Exactly solvable pieces for the mixed-spin (1/2, 1) Heisenberg model on a bond-depleted kagome lattice, J = (1, 1, 1)

Spins 1/2 (A and B sites) and 1 (C sites) sit on an infinite kagome lattice with 1/6 of its bonds removed. Its 2D cell has six sites (A, B, C1 to C4), and C2(1,0) is C2 shifted by (1,0) cells. Each cell's ten bonds form three symmetry classes:
class 1, J₁ = 1: A–C1, A–C2(1,0), A–C3(0,1), A–C4(1,1) (making four-arm stars)
class 2, J₂ = 1: B–C1, B–C2, B–C3, B–C4 (making four-arm stars)
class 3, J₃ = 1: C1–C2, C3–C4 (making dimers)
H = Σ J Sᵢ·Sⱼ counts each bond once, with ħ = 1. Bound the ground-state energy per site, e.

Decimal bounds are rounded outwards (lower ones down, upper ones up). Gaps and percentages come from the printed numbers.

Let cₖ be the mean of ⟨S·S⟩ over class k. The classes have 2/3, 2/3 and 1/3 bonds per site, so e = (2/3)c₁ + (2/3)c₂ + (1/3)c₃. An operator inequality on a small piece, averaged over its symmetry copies, constrains c₁, c₂ and c₃ in any state. Minimizing e under such constraints gives a lower bound. A piece's sites are numbered as listed, and a sum of spins shares its letter with its quantum number.

Single bonds allow −1 ≤ c₁, c₂ ≤ 1/2 for spins 1/2 and 1 and −2 ≤ c₃ ≤ 1 for spins 1 and 1, so e ≥ −2, with the optimum c = (−1, −1, −2).

Stars.
(a) On the three-arm star {C1, A, B, C2}, K = S₂+S₃+S₄ and T = S₁+K give S₁·K = (1/2)T(T+1) − (1/2)K(K+1) − 1, with minimum −3 at (K, T) = (2, 1) (next −2 at (1, 0), then −1 at (1, 1) and (2, 2)). Its bonds 1–2 (class 1), 1–3 (class 2) and 1–4 (class 3) give c₁ + c₂ + c₃ ≥ −3, which the last optimum's −4 violates.
(b) On the four-arm star {A, C1, C2(1,0), C3(0,1), C4(1,1)}, K = S₂+S₃+S₄+S₅ and T = S₁+K give S₁·K = (1/2)T(T+1) − (1/2)K(K+1) − 3/8, with minimum −5/2 at (K, T) = (4, 7/2) (next −2 at (3, 5/2), then −3/2 at (2, 3/2)). Its four bonds of class 1 give 4c₁ ≥ −5/2, which the last optimum's −4 violates.
(c) The four-arm star {B, C1, C2, C3, C4} has the levels of (b). Its four bonds of class 2 give 4c₂ ≥ −5/2, which the last optimum's −4 violates.
By (a), (b) and (c), e = (1/3)(c₁ + c₂ + c₃) + (1/12)(4c₁) + (1/12)(4c₂) ≥ −1 − 5/24 − 5/24 = −17/12, now at c = (−5/8, −5/8, −7/4).

Simplices.
(d) On the triangle {B, C1, C2}, T = S₁+S₂+S₃ gives S₁·S₂ + S₁·S₃ + S₂·S₃ = (1/2)T(T+1) − 19/8, with minimum −2 at T = 1/2 (next −1/2 at 3/2, then 2 at 5/2). Its bonds 1–2, 1–3 (class 2) and 2–3 (class 3) give 2c₂ + c₃ ≥ −2, which the last optimum's −3 violates.
By (b) and (d), e = (1/6)(4c₁) + (1/3)(2c₂ + c₃) ≥ −5/12 − 2/3 = −13/12, now at c = (−5/8, −5/8, −3/4).

Pieces with weighted inner bonds gain nothing, as c = (−5/8, −1/4, −3/2) has the same energy and satisfies the earlier ones and all 12 inequalities kept for these pieces, which aren't listed here.

Trial states give upper bounds.
Point the spins in a plane, with A at 0°, B at 75°, C1 at 180°, C2 at 330°, C3 at 180°, C4 at 330°, and turn them by 210° and 0° per cell along the two axes. Then c₁ = (1/2)cos 180°, c₂ = (1/2)cos 105° and c₃ = cos 150°, so e ≤ −0.7082.
Put C1 and C3 down and A, B, C2 and C4 up, reversing with each step along the first axis. Then 4 of 4, 2 of 4 and 2 of 2 bonds are antiparallel, so c = (−1/2, 0, −1) and e ≤ −2/3 < −0.6666.
On each antiparallel bond, with i up and j down, now apply exp(−2iθ SˣᵢSʸⱼ), and write s = sin θ, u = cos θ. These gates commute, and a partner of spin S shortens a site's mean spin by u^(2S). Summing 2S over a site's partners gives m = 8 (A), 4 (B, C1, C3) and 3 (C2, C4). With g = uᵐ⁻¹, a gated bond's ⟨S·S⟩ is multiplied by gᵢgⱼ + s(gᵢ + gⱼ), and any other's by u^(2S) for each partner that its ends don't share:
  c₁ = −(1/4)u⁹ − (1/4)u¹⁰ − (1/4)su² − (1/4)su³ − (1/2)su⁷
  c₂ = (1/4)u³ − (1/4)u⁶ − (1/2)su³
  c₃ = −u⁵ − su² − su³
At s = 0.26, c ≈ (−0.5795, −0.0946, −1.3160) and e ≤ −0.8880.
Or isolate the tailed triangle {C1, A, B, C2} and the bond {C3, C4}, repeated in every cell. Rotation-averaged ground states make all other bonds vanish. On {C1, A, B, C2}, K = S₃+S₄, L = S₂+K and T = S₁+L give S₁·L + S₃·S₄ = (1/2)T(T+1) − (1/2)L(L+1) + (1/2)K(K+1) − 19/8, with minimum −3 at (K, L, T) = (1/2, 1, 0). So e ≤ (−3 − 2)/6 = −5/6 < −0.8333.

Each row keeps the pieces above it, except in the last column. Gaps run from the exact fractions above to the −0.8880 of the gated state, relative to its magnitude.
pieces added | inequalities kept for these pieces (the strongest for each left side) | e ≥ | gap | e ≥ from these and single bonds
single bonds | 6 | −2.0000 | 125% | −2.0000
stars | 6 | −1.4167 | 60% | −1.4167
simplices | 1 | −1.0834 | 22% | −1.3334
pieces with weighted inner bonds | 12 | −1.0834 | 22% | −1.2620
The last column also rests on:
  3c₁ + 5c₂ + 3c₃ ≥ −8, from weights 3 (1–2, 1–3, 1–4) and 2 (3–4) on the tailed triangle {C1, A, B, C2}
  8c₂ + 2c₃ ≥ −5, from weights 2 (1–2, 1–3, 1–4, 1–5) and 1 (2–3, 4–5) on the bow tie {B, C1, C2, C3, C4}
  for simplices, e = (2/3)c₁ + (1/3)(2c₂ + c₃) ≥ −2/3 − 2/3 = −4/3
  for pieces with weighted inner bonds, e = (8/21)c₁ + (2/21)(3c₁ + 5c₂ + 3c₃) + (1/42)(8c₂ + 2c₃) ≥ −8/21 − 16/21 − 5/42 = −53/42
Of the inequalities kept in all rows together, 13 aren't printed above, as no bound in the table needs them.

So −1.0834 ≤ e ≤ −0.8880. The gated state leaves slack 0.1820 in (b) and 0.4948 in (d). Multiplied by 1/6 and 1/3, that is 16% and 84% of the gap of 0.1954. With e ≤ −0.8880, single bonds and the lettered inequalities force −0.625 ≤ c₁ ≤ −0.332; −0.625 ≤ c₂ ≤ 0.293; c₃ ≤ −0.164.

Varying J₂ alone also uses:
  c₁ + c₃ ≥ −5/2, from equal weights on the two-arm star {C1, A, C2}
  8c₂ + 2c₃ ≥ −5, as above
The bound is then a broken line:
J₂ | optimal c | e ≥
0 to 1 | (−5/8, −1/16, −15/8) | −25/24 − (1/24)J₂
1 to 2 | (−5/8, −1/4, −3/2) | −11/12 − (1/6)J₂